A one-dimensional cluster A₂BC with contact forces

The real line holds two bosons A of mass 1, one particle B of mass 1 and one particle C of mass 3. H = Σpᵢ²/2mᵢ + Σgᵢⱼδ(xᵢ − xⱼ) over six pairs (ħ = 1), where g(AA) = 1, g(AB) = −1, g(AC) = −2 and g(BC) = 1. Is A₂BC stable, and where is the bottom E of its spectrum?

Decimal bounds, including those on the margin of stability, are rounded outwards (lower ones down, upper ones up). Percentages come from the printed bounds.

A pair of reduced mass μ has the cusp exp(−κ|x|), with κ = −μg: κ(AA) = −1 × 1/2 = −1/2, κ(AB) = 1 × 1/2 = 1/2, κ(AC) = 2 × 3/4 = 3/2 and κ(BC) = −1 × 3/4 = −3/4. So AB is bound at −½ × 1/2 × 1 = −1/4 and AC is bound at −½ × 3/2 × 2 = −3/2.

Hall–Post: the internal kinetic energy is the sum of the pairs' relative ones with weights (mᵢ + mⱼ)/6, and each weight divides that pair's energy. Dropping the AA and BC repulsion leaves E ≥ −2 × (1/4)/(1/3) − 2 × (3/2)/(2/3) = −6.

Barta: E is at least the least Hψ/ψ of any positive ψ. The product ψ of the six cusps cancels every δ, and decays in each gap at the rate a = Σκ of the pairs spanning it. With vᵢ = −∂ᵢ ln ψ/mᵢ, the six orderings up to reflection have
ordering | a | v | Hψ/ψ = −Σ½mv² | probability
AABC | 3/2, 4, 9/4 | −3/2, −5/2, 7/4, 3/4 | −9/8 − 25/8 − 49/32 − 27/32 = −53/8 | 3/310
AACB | 3/2, 4, 1/4 | −3/2, −5/2, 5/4, 1/4 | −9/8 − 25/8 − 75/32 − 1/32 = −53/8 | 27/310
ABAC | 3/2, 3/4, 9/4 | −3/2, 3/4, −3/2, 3/4 | −9/8 − 9/32 − 9/8 − 27/32 = −27/8 | 8/155
ABCA | 3/2, 3/4, 3/2 | −3/2, 3/4, −1/4, 3/2 | −9/8 − 9/32 − 3/32 − 9/8 = −21/8 | 12/155
ACAB | 3/2, 3/4, 1/4 | −3/2, 1/4, 1/2, 1/4 | −9/8 − 3/32 − 1/8 − 1/32 = −11/8 | 72/155
BAAC | 1/4, 3/4, 9/4 | −1/4, −1/2, −3/2, 3/4 | −1/32 − 1/8 − 9/8 − 27/32 = −17/8 | 48/155
The least value, in AABC and AACB, proves E ≥ −53/8 = −6.6250. The probabilities go as 1/Πa, and averaging gives E ≤ −2871/1240 ≤ −2.3153.

The v need not be a gradient. Squaring ∂ᵢ + mᵢvᵢ proves E ≥ −max Σ½mv² whenever the separation speeds of two neighbours, before and after their exchange, add up to at least −2g: −2 for AA, 2 for AB, 4 for AC and −2 for BC. The optimum rounds to this, with v reversed and negated in mirror images.
ordering | v | Σ½mv²
AABC | −0.63, −1.63, 1.61, 0.22 | 2.89555
AACB | −0.79, −1.79, 0.8, 0.19 | 2.89215
ABAC | −1.45, 0.04, −1.2, 0.87 | 2.9074
ABCA | −1.53, 0.72, −0.28, 1.65 | 2.9085
ACAB | −1.78, −0.16, 1.25, 1 | 2.90385
BAAC | −0.95, −0.44, −1.44, 0.94 | 2.91025
In ACAB, for instance, AC has 1.62 + 2.38 = 4 with CAAB, CA has 1.41 + 2.59 = 4 with AACB and AB has −0.25 + 2.25 = 2 with ACBA. Hence E ≥ −2.91025.

For an upper bound, let the rate in a gap depend freely on the two groups that it separates: a = 1.6 for A–ABC, 0.66 for B–A₂C, 2.6 for C–A₂B, 3.5 for A₂–BC and 1.4 for AB–AC.
ordering | probability | v | Σ½mv² | contacts Σga
AABC | 0.0365 | −1.6, −1.9, 0.9, 13/15 | 4.617 | 1.6 − 3.5 + 2.6 = 0.7
AACB | 0.1437 | −1.6, −1.9, 71/75, 0.66 | 4.647 | 1.6 − 7 + 0.66 = −4.74
ABAC | 0.0912 | −1.6, 0.2, −1.2, 13/15 | 3.147 | −1.6 − 1.4 − 5.2 = −8.2
ABCA | 0.1482 | −1.6, 0.2, −1/15, 1.6 | 2.587 | −1.6 + 1.4 − 3.2 = −3.4
ACAB | 0.3593 | −1.6, 1/15, 0.74, 0.66 | 1.778 | −3.2 − 2.8 − 0.66 = −6.66
BAAC | 0.2211 | −0.66, −0.74, −1.2, 13/15 | 2.338 | −0.66 + 1.4 − 5.2 = −4.46
The unrounded entries give E ≤ −2.6238, and sums of 3, 8 and 24 such functions, with identical particles told apart and then symmetrized, give −2.6615, −2.7034 and −2.7152 (1.3 s).

Against E ≤ −2.7152, relative gaps are 121% for Hall–Post, 144% for Barta and 6.9% for the unrounded v, whose bound is −2.9029 (50 ms). Dropping the AA repulsion lowers that to −3.530. Dropping the BC repulsion lowers that to −3.348. Uncertified, the optimum's multipliers (and the trial state) give probability 0.261 (0.338) to ACAB, 0.165 (0.187) to BAAC and 0.227 (0.177) to AACB, the trial state's three likeliest orderings, while ⟨δ⟩ is 0.45 (0.55) for AA, 0.57 (0.52) for AB, 1.34 (1.32) for AC and 0.23 (0.36) for BC.

The same bound on the fragments gives thresholds of at least −2.4765 for B + A₂C, −7/4 for AB + AC, at least −1.6506 for A + ABC, at least −0.4445 for C + A₂B and 0 for A₂ + BC. So A₂BC is stable, by at least 0.2387, or about 8.8% of |E|.